11 repelling beads joined by 14 springs

Classical beads a to k move in three dimensions. Each of the springs ab, ad, aj, bc, bd, bk, de, ef, fg, fi, gh, gi, gk, ij has the energy r²/2, and each of the 55 pairs of beads adds 1/r², r being their distance. Springs can cross. Enclose the lowest energy E₀.

Bounds are rounded outwards (lower ones down, upper ones up), the best c down, and energies in other dimensions up. Gaps come from the printed bounds.

For any w > 0, 1/r² ≥ m(w) − wr²/2 with m = √(2w), and equality at w = 2/r⁴. Giving each pair a weight w leaves Σ m(w) plus a quadratic form in the positions, with the matrix Ω = L − L(w), where L is the springs' graph Laplacian and L(w) that of the weights. So Ω ⪰ 0 proves E₀ ≥ Σ m(w).

Equal weights. The degrees are 3, 4, 1, 3, 2, 3, 4, 1, 3, 2, 2, and det(λ − L) = λ(λ − 4)(λ² − 6λ + 6)(λ³ − 7λ² + 11λ − 4)(λ⁴ − 11λ³ + 39λ² − 52λ + 22). Its lowest nonzero root, 0.5272, must cover the eigenvalue 11w of L(w), so w = 0.04792 (rounded down) and E₀ ≥ 17.02.

Paths. There are 14, 21, 15, 5 pairs at graph distances D = 1, 2, 3, 4. Try w = c/D⁴. By Cauchy–Schwarz a pair's r² is at most D times the sum of r² along a shortest path, so it loads each spring there by c/D³, shared equally among such paths. The loads, divided by c, are
bk gk: 1 + 4/8 + 5/27 + 3/64 = 1.7321
aj de ef ij: 1 + 3/8 + 4/27 + 1/64 = 1.5388
bc gh: 1 + 3/8 + 3/27 + 3/64 = 1.533
ab bd fg gi: 1 + 3/8 + (5/2)/27 + 1/64 = 1.4832
ad fi: 1 + 2/8 + (3/2)/27 = 1.3056
Loads up to 1 keep Ω ⪰ 0, so c ≈ 0.5773. The unrounded c gives m ≈ 1.0746, 0.2686, 0.1194, 0.0672 and E₀ ≥ 22.81. Testing Ω directly allows c = 0.7, for 25.11.

Free weights. E is convex in the Gram matrix of the beads, so its minimum in 10 dimensions is easy to find, and its unrounded distances give the best w, here rounded down.
pairs | D | r | w | m
ab bd fg gi | 1 | 1.352 | 0.598 | 1.09362
ad fi | 1 | 1.289 | 0.723 | 1.20250
aj de ef ij | 1 | 1.391 | 0.534 | 1.03344
bc gh | 1 | 1.354 | 0.594 | 1.08995
bk gk | 1 | 1.471 | 0.427 | 0.92412
ac cd fh hi | 2 | 2.432 | 0.0571 | 0.33793
ae dj ei fj | 2 | 2.306 | 0.0707 | 0.37603
ai df | 2 | 2.292 | 0.0724 | 0.38053
ak dk fk ik | 2 | 2.252 | 0.0777 | 0.39421
be bj eg gj | 2 | 2.449 | 0.0555 | 0.33317
bg | 2 | 2.637 | 0.0413 | 0.28740
ck hk | 2 | 2.417 | 0.0586 | 0.34234
af di | 3 | 2.630 | 0.0418 | 0.28914
ag bf bi dg | 3 | 2.806 | 0.0322 | 0.25377
bh cg | 3 | 3.815 | 0.00943 | 0.13733
ce cj eh hj | 3 | 3.642 | 0.0113 | 0.15033
ej | 3 | 2.624 | 0.0422 | 0.29052
ek jk | 3 | 2.601 | 0.0436 | 0.29530
ah cf ci dh | 4 | 4.120 | 0.00694 | 0.11781
ch | 4 | 4.825 | 0.00369 | 0.08591
Ω has the diagonal 0.786, 1.557, 0.184, 0.786, 0.571, 0.786, 1.557, 0.184, 0.786, 0.571, 0.631, and exact elimination finds only the positive pivots 0.786, 1.35, 0.07, 0.395, 0.194, 0.06, 0.749, 0.01, 0.009, 0.002. So E₀ ≥ 26.347. Weights of 14 digits (<0.01 s) give 26.364463, and with the best of 150 descents in 3D,
26.364463 ≤ E₀ ≤ 26.364464.

Relative to the upper bound, the gap is 35% with equal weights, 13% with paths, 4.8% with the best c and under 0.0001% with free weights. The relaxed optimum spans 3 dimensions (numerically), with Σx² = 20.4, 9.41, 5.10 along its principal axes. The best energies found in 1D (48.8252) and in 2D (28.6866) obey the same bound.